How many s, p, d and f electrons does Cs³⁺ have?

The caesium ion Cs³⁺ has 52 electrons and a fixed nucleus, with H = Σᵢ(−½∇ᵢ² − 55/rᵢ) + W (continuum, nonrelativistic, atomic units), where W sums 1/rᵢⱼ over 1326 pairs. Let n count the electrons with orbital angular momentum l. Bound ⟨n⟩ in an exact ground state, of energy E.

Bounds are rounded outwards (lower ones down, upper ones up). The gap and percentages come from the printed numbers.

The Hartree–Fock determinant [Kr] 4d¹⁰ 5s² 5p⁴ ³P gives E ≤ −7551. So for any number t, a lower bound L on H + tn gives, in the ground state, t⟨n⟩ ≥ L − E ≥ L + 7551. Smearing the 52 electrons to Gaussians of width s lowers their repulsion, and their difference from a screening charge (charges q shaped like exp(−r²/a²)) has a positive Coulomb energy. Dropping that square gives Onsager's inequality W ≥ Σᵢu(rᵢ) − D, with u(r) = maxₛ[Σq erf(r/√(a² + s²))/r − 1/(√(2π)s)] and D = ΣΣqq′/√(π(a² + a′²)). That leaves independent electrons, whose lowest levels we add up. At t = 0, (q, a) = (2.1, 0.029), (7.4, 0.092), (18.5, 0.25), (22.8, 0.82) gives D ≤ 2884.80 (the unrounded sum of self-energies near 60.7, 237, 546, 253 and cross terms near 182, 174, 65.8, 580, 231, 555). At a few radii, with one term for each Gaussian and the smeared electron's self-energy last, adding the terms as rounded:

r | best s | u(r) | screened charge 55 − ru
0.03 | 0.023 | 52 + 85 + 83 + 31 − 17 = 234 | 48.0
0.1 | 0.044 | 20.8 + 61.8 + 78.2 + 31.2 − 9.1 = 182.9 | 36.7
0.3 | 0.10 | 7.0 + 24.6 + 54.6 + 29.8 − 4.0 = 112.0 | 21.4
1 | 0.33 | 2.10 + 7.40 + 18.49 + 20.30 − 1.21 = 47.08 | 7.9
3 | 1.3 | 0.70 + 2.46 + 6.16 + 7.56 − 0.31 = 16.57 | 5.3

Lower bounds on the filled levels of −½∇² − 55/r + u are 1s² −1276.64, 2s² −199.25, 2p⁶ −189.04, 3s² −43.55, 3p⁶ −39.00, 3d¹⁰ −30.28, 4s² −9.76, 4p⁶ −8.05, 4d¹⁰ −5.01, 5s² −2.55, 5p⁴ −2.09, so E ≥ −4841.30 − 2884.80 ≥ −7727. That gap, 176 or 2.3% of the upper bound's size, gets divided by t, so t can't be small, while a large t distorts the atom.

The term tn shifts every level of one l by t, so t > 0 bounds the count from below and t < 0 from above. Each time the screening is refitted and the levels are refilled. An l that the determinant leaves empty is only lowered. The table has the best t of a round series, and, if that gives information, a smaller and a larger one.

l | t | L | count
s | 100 | −7223 | ≥ 3.2
s | 200 | −6823 | ≥ 3.6
s | 500 | −6214 | ≥ 2.6
s | −10 | −7875 | ≤ 32.4
s | −20 | −8110 | ≤ 28.0
s | −50 | −9003 | ≤ 29.1
p | 20 | −7445 | ≥ 5.3
p | 50 | −7144 | ≥ 8.1
p | 100 | −6844 | ≥ 7.0
p | −20 | −8346 | ≤ 39.8
p | −50 | −9450 | ≤ 38.0
p | −100 | −11756 | ≤ 42.1
d | 15 | −7541 | ≥ 0.6
d | 30 | −7391 | ≥ 5.3
d | 70 | −7332 | ≥ 3.1
d | −20 | −8325 | ≤ 38.7
d | −50 | −9359 | ≤ 36.2
d | −100 | −11435 | ≤ 38.9
f | −15 | −7971 | ≤ 28.0
f | −30 | −8331 | ≤ 26.0
f | −70 | −9625 | ≤ 29.7

With the p levels raised by 50, (q, a) = (2.6, 0.033), (11.4, 0.12), (17.2, 0.39), (20.1, 0.9) gives D ≤ 2683.33 and, per electron, the lower bounds 1s² −1289.28, 2s² −208.32, 2p⁶ −148.65, 3s² −48.43, 3d¹⁰ −36.04, 4s² −10.72, 4d¹⁰ −5.86, 5s² −2.53, 4f¹⁴ −2.02, 5d² −1.30, so H + tn ≥ −4460.34 − 2683.33 ≥ −7144. Compared with t = 0, the filling has 14 more in 4f and 2 more in 5d, with 6 fewer in 3p, 6 fewer in 4p and 4 fewer in 5p. Hence the p count is ≥ (−7144 + 7551)/50 ≥ 8.1.

With the d levels raised by 30, (q, a) = (2.5, 0.033), (8.3, 0.1), (20, 0.29), (20.2, 0.96) gives D ≤ 2806.39 and, per electron, the lower bounds 1s² −1279.91, 2s² −201.94, 2p⁶ −191.69, 3s² −45.27, 3p⁶ −40.77, 4s² −10.76, 4p⁶ −9.04, 5s² −2.76, 3d¹⁰ −2.25, 5p⁶ −2.25, 4f⁸ −2.23, so H + tn ≥ −4584.12 − 2806.39 ≥ −7391. Compared with t = 0, the filling has 8 more in 4f and 2 more in 5p, with 10 fewer in 4d. Hence the d count is ≥ (−7391 + 7551)/30 ≥ 5.3.

With the f levels lowered by 30, (q, a) = (2.7, 0.034), (9.3, 0.11), (22.5, 0.33), (16.4, 1.4) gives D ≤ 2667.08 and, per electron, the lower bounds 1s² −1284.90, 2s² −205.76, 2p⁶ −195.73, 3s² −48.26, 3p⁶ −43.80, 3d¹⁰ −35.32, 4f¹⁴ −34.54, 5f¹⁰ −31.18, so H + tn ≥ −5663.58 − 2667.08 ≥ −8331. Compared with t = 0, the filling has 14 more in 4f and 10 more in 5f, with 2 fewer in 4s, 6 fewer in 4p, 10 fewer in 4d, 2 fewer in 5s and 4 fewer in 5p. Hence the f count is ≤ (−8331 + 7551)/(−30) ≤ 26.0.

Taking the best rows, and that each count lies between 0 and 52:

l | determinant | certified
s | 2 + 2 + 2 + 2 + 2 | 3.6 to 28.0
p | 6 + 6 + 6 + 4 | 8.1 to 38.0
d | 10 + 10 | 5.3 to 36.2
f | 0 | 0.0 to 26.0

The lower bounds account for 17.0 of the 52 electrons, or 33%. The table shows a positive mean count for s, p and d, and leaves that open for f.